Quantum Max Cut on a graph with 7 vertices and 15 edges

On 7 qubits, hᵢⱼ = (1 − SWAPᵢⱼ)/2 projects on a singlet. Bound the top eigenvalue λ of Σ hᵢⱼ over the 15 edges 1–2, 1–5, 1–6, 2–3, 2–4, 2–7, 3–4, 3–5, 3–6, 4–5, 4–6, 4–7, 5–6, 5–7, 6–7.

Bounds are rounded outwards (lower ones down, upper ones up). Percentages come from the printed bounds, and the share of λ that the matching achieves is rounded down.

Any state's score bounds λ from below. A maximum cut, {1,3,4,7} | {2,5,6}, misses 3–4, 4–7, 5–6, and scores 12/2 as a product state. Singlets on the matching 1–6, 2–7, 3–4 leave 1/4 on the other edges, and score 3 + 12/4 = 6.

From above, a star of d edges has Σh ≤ (d+1)/2, so the positive parts of 2⟨h⟩ − 1 form a fractional matching. Its dual, yᵢ + yⱼ ≥ 1 with y = 1/2 on every vertex, gives λ ≤ (15 + 3.5)/2 = 9.25.

Squares of Hermitian operators are nonnegative, and expand by h² = h and {hᵢⱼ, hᵢₖ} = (hᵢⱼ + hᵢₖ − hⱼₖ)/2. Images are under the 4 symmetries generated by (5 6) and (3 7).
  (2 − (h₁₂ + h₁₅ + h₁₆))² = 4 − 2(h₁₂ + h₁₅ + h₁₆) − 0.5(h₂₅ + h₂₆ + h₅₆), weight 12
  (7 − 3(h₁₂ + h₂₃ + h₂₄ + h₂₇))² = 49 − 19.5(h₁₂ + h₂₃ + h₂₄ + h₂₇) − 4.5(h₁₃ + h₁₄ + h₁₇ + h₃₄ + h₃₇ + h₄₇), weight 2
  (7 − 3(h₂₃ + h₃₅ + h₃₆) − 4h₃₄)² = 49 − 18(h₂₃ + h₃₅ + h₃₆) − 22h₃₄ − 6(h₂₄ + h₄₅ + h₄₆) − 4.5(h₂₅ + h₂₆ + h₅₆), weight 1, 2 images
  (7 − 3(h₂₄ + h₄₅ + h₄₆) − 4(h₃₄ + h₄₇))² = 49 − 12(h₂₄ + h₄₅ + h₄₆) − 14(h₃₄ + h₄₇) − 6(h₂₃ + h₂₇ + h₃₅ + h₃₆ + h₅₇ + h₆₇) − 4.5(h₂₅ + h₂₆ + h₅₆) − 8h₃₇, weight 1
  (7 − 3(h₁₅ + h₃₅ + h₄₅ + h₅₇) − 4h₅₆)² = 49 − 13.5(h₁₅ + h₃₅ + h₄₅ + h₅₇) − 16h₅₆ − 4.5(h₁₃ + h₁₄ + h₁₇ + h₃₄ + h₃₇ + h₄₇) − 6(h₁₆ + h₃₆ + h₄₆ + h₆₇), weight 2, 2 images
The weighted sum is ≥ 0, with constant 12×4 + 2×49 + 2×49 + 49 + 2×2×49 = 489. Dropping non-edges, each coefficient of −h should reach 63:
  1–2: 12×2 + 2×19.5 = 63
  1–5, 1–6: 12×2 + 2×13.5 + 2×6 = 63
  2–3, 2–7: 2×19.5 + 18 + 6 = 63
  2–4: 2×19.5 + 2×6 + 12 = 63
  3–4, 4–7: 3×2×4.5 + 22 + 14 = 63
  3–5, 3–6, 5–7, 6–7: 18 + 6 + 2×13.5 + 2×6 = 63
  4–5, 4–6: 2×6 + 12 + 2×13.5 + 2×6 = 63
  5–6: 12×0.5 + 3×4.5 + 2×2×16 = 83.5
So λ ≤ 489/63 < 7.7620.

Diagonalization certifies 7.49999 ≤ λ ≤ 7.50001. Measured from the lower end, the stars are 23% off and these squares 3.5%. At level k of a hierarchy, a semidefinite program finds the best sum of squares of degree-k polynomials in Paulis or swaps:
  Pauli level 1 (12 moments): λ ≤ 10.5001, 40% off
  swap level 1 (53 moments): λ ≤ 7.5323, 0.43% off
  Pauli level 2 (53 moments): λ ≤ 7.5082, 0.11% off
  swap level 2 (89 moments, 0.4 s): λ ≤ 7.50001, <0.001% off

Uncertified ⟨h⟩ at swap level 1 (in brackets, the top eigenstate), for one edge of each symmetry class: 0.66 (0.62) on 1–2, 0.65 (0.62) on 1–5, 0.62 (0.62) on 2–3, 0.53 (0.62) on 2–4, 0.13 (0.00) on 3–4, 0.61 (0.62) on 3–5, 0.54 (0.62) on 4–5, 0.01 (0.00) on 5–6. The relaxation puts 7.623 on the 21 pairs within {1…7}, where a total spin ≥ 1/2 allows (7 − 1)(7 + 3)/8 = 7.5. That constraint alone gives 7.50001, closing over 99% of the gap.

Total spin 7/2 scores 0. For each lower total spin S, the top eigenvalue, and its bound from swap level 1 with ⟨hS²⟩ = S(S+1)⟨h⟩ imposed:
  S = 5/2, irrep [6,1], dimension 7 − 1 = 6: 3.5; bound 3.501
  S = 3/2, irrep [5,2], dimension 21 − 7 = 14: 6; bound 6.001
  S = 1/2, irrep [4,3], dimension 35 − 21 = 14: 7.5; bound 7.501
Only S = 1/2 has a bound reaching λ.

By the printed squares alone, the matching achieves 6/7.7620 ≥ 77.2% of λ.